Exactly solvable pieces for the mixed-spin (3/2, 1/2) Heisenberg model on the stacked Lieb lattice, J = (1, 1/2, 1)

Spins 3/2 (A sites) and 1/2 (B sites) sit on the infinite stacked Lieb lattice (identical layers directly above each other). Its 3D cell has three sites (A, B1, B2), and B1(0,1,0) is B1 shifted by (0,1,0) cells. Each cell's seven bonds form three symmetry classes:
class 1, J₁ = 1: A–B1, A–B1(0,1,0), A–B2, A–B2(1,0,0) (in a layer, making sheets)
class 2, J₂ = 1/2: A–A(0,0,1) (between layers, making chains)
class 3, J₃ = 1: B1–B1(0,0,1), B2–B2(0,0,1) (between layers, making chains)
H = Σ J Sᵢ·Sⱼ counts each bond once, with ħ = 1. Bound the ground-state energy per site, e.

Decimal bounds are rounded outwards (lower ones down, upper ones up). Gaps and percentages come from the printed numbers.

Let cₖ be the mean of ⟨S·S⟩ over class k. The classes have 4/3, 1/3 and 2/3 bonds per site, so e = (4/3)c₁ + (1/6)c₂ + (2/3)c₃. An operator inequality on a small piece, averaged over its symmetry copies, constrains c₁, c₂ and c₃ in any state. Minimizing e under such constraints gives a lower bound. A piece's sites are numbered as listed, and a sum of spins shares its letter with its quantum number.

Single bonds allow −5/4 ≤ c₁ ≤ 3/4 for spins 1/2 and 3/2, −15/4 ≤ c₂ ≤ 9/4 for spins 3/2 and 3/2 and −3/4 ≤ c₃ ≤ 1/4 for spins 1/2 and 1/2, so e ≥ −67/24, with the optimum c = (−5/4, −15/4, −3/4).

Stars.
(a) On the three-arm star {B1, B1(0,0,1), A, A(0,−1,0)}, K = S₂+S₃+S₄ and T = S₁+K give S₁·K = (1/2)T(T+1) − (1/2)K(K+1) − 3/8, with minimum −9/4 at (K, T) = (7/2, 3) (next −7/4 at (5/2, 2), then −5/4 at (3/2, 1)). Its bonds 1–3, 1–4 (class 1) and 1–2 (class 3) give 2c₁ + c₃ ≥ −9/4, which the last optimum's −13/4 violates.
(b) On the four-arm star {B1, B1(0,0,1), B1(0,0,−1), A, A(0,−1,0)}, K = S₂+S₃+S₄+S₅ and T = S₁+K give S₁·K = (1/2)T(T+1) − (1/2)K(K+1) − 3/8, with minimum −5/2 at (K, T) = (4, 7/2) (next −2 at (3, 5/2), then −3/2 at (2, 3/2)). Its bonds 1–4, 1–5 (class 1) and 1–2, 1–3 (class 3) give 2c₁ + 2c₃ ≥ −5/2, which the last optimum's −4 violates.
(c) On the six-arm star {A, B1, B2, B1(0,1,0), B2(1,0,0), A(0,0,1), A(0,0,−1)}, K = S₂+…+S₇ and T = S₁+K give S₁·K = (1/2)T(T+1) − (1/2)K(K+1) − 15/8, with minimum −9 at (K, T) = (5, 7/2) (next −15/2 at (4, 5/2), then −6 at (3, 3/2)). Its bonds 1–2, 1–3, 1–4, 1–5 (class 1) and 1–6, 1–7 (class 2) give 4c₁ + 2c₂ ≥ −9, which the last optimum's −25/2 violates.
By (a), (b) and (c), e = (1/3)(2c₁ + c₃) + (1/6)(2c₁ + 2c₃) + (1/12)(4c₁ + 2c₂) ≥ −3/4 − 5/12 − 3/4 = −23/12, now at c = (−1, −5/2, −1/4).

Complete multipartite pieces.
(d) On the square {B1, A(0,0,1), B1(0,0,1), A} (opposite corners first), K = S₁+S₂, L = S₃+S₄ and T = K+L give K·L = (1/2)T(T+1) − (1/2)L(L+1) − (1/2)K(K+1), with minimum −6 at (K, L, T) = (2, 2, 0) (next −5 at (2, 2, 1)). Its bonds 1–4, 2–3 (class 1), 2–4 (class 2) and 1–3 (class 3) give 2c₁ + c₂ + c₃ ≥ −6, which the last optimum's −19/4 satisfies.
They gain nothing, as c = (−1, −5/2, −1/4) still satisfies the one inequality kept for these pieces.

Trial states give upper bounds.
Put B1 and B2 down and A up, reversing with each step along the third axis. Then 4 of 4, 1 of 1 and 2 of 2 bonds are antiparallel, so c = (−3/4, −9/4, −1/4) and e ≤ −37/24 < −1.5416.
On each antiparallel bond, with i up and j down, now apply exp(−2iθ SˣᵢSʸⱼ), and write s = sin θ, u = cos θ. These gates commute, and a partner of spin S shortens a site's mean spin by u^(2S). Summing 2S over a site's partners gives m = 10 (A) and 8 (B1, B2). With g = uᵐ⁻¹, a gated bond's ⟨S·S⟩ is multiplied by gᵢgⱼ + s(gᵢ + gⱼ):
  c₁ = −(3/4)u¹⁶ − (3/4)su⁷ − (3/4)su⁹
  c₂ = −(9/4)u¹⁸ − (9/2)su⁹
  c₃ = −(1/4)u¹⁴ − (1/2)su⁷
At s = 0.11, c ≈ (−0.8376, −2.4851, −0.2823) and e ≤ −1.7191.

Each row keeps the pieces above it, except in the last column. Gaps run from the exact fractions above to the −1.7191 of the gated state, relative to its magnitude.
pieces added | inequalities kept for these pieces (the strongest for each left side) | e ≥ | gap | e ≥ from these and single bonds
single bonds | 6 | −2.7917 | 62% | −2.7917
stars | 10 | −1.9167 | 11% | −1.9167
complete multipartite pieces | 1 | −1.9167 | 11% | −2.6250
The last column also rests on:
  for complete multipartite pieces, e = c₁ + (1/2)c₃ + (1/6)(2c₁ + c₂ + c₃) ≥ −5/4 − 3/8 − 1 = −21/8
Of the inequalities kept in all rows together, seven aren't printed above, as no bound in the table needs them.

So −1.9167 ≤ e ≤ −1.7191. The gated state leaves slack 0.2925 in (a), 0.2602 in (b) and 0.6794 in (c). Multiplied by 1/3, 1/6 and 1/12, that is 49%, 22% and 29% of the gap of 0.1976. With e ≤ −1.7191, the inequalities above force c₁ ≤ −0.469; −3.562 ≤ c₂ ≤ −1.314.

Varying J₃ alone also uses:
  2c₁ ≥ −2, from equal weights on the two-arm star {B1, A, A(0,−1,0)}
  c₁ + 2c₃ ≥ −7/4, from equal weights on the three-arm star {B1, B1(0,0,1), B1(0,0,−1), A}
The bound is then a broken line:
J₃ | optimal c | e ≥
0 to 3/2 | (−1, −5/2, −1/4) | −7/4 − (1/6)J₃
3/2 to 2 | (−3/4, −3, −1/2) | −3/2 − (1/3)J₃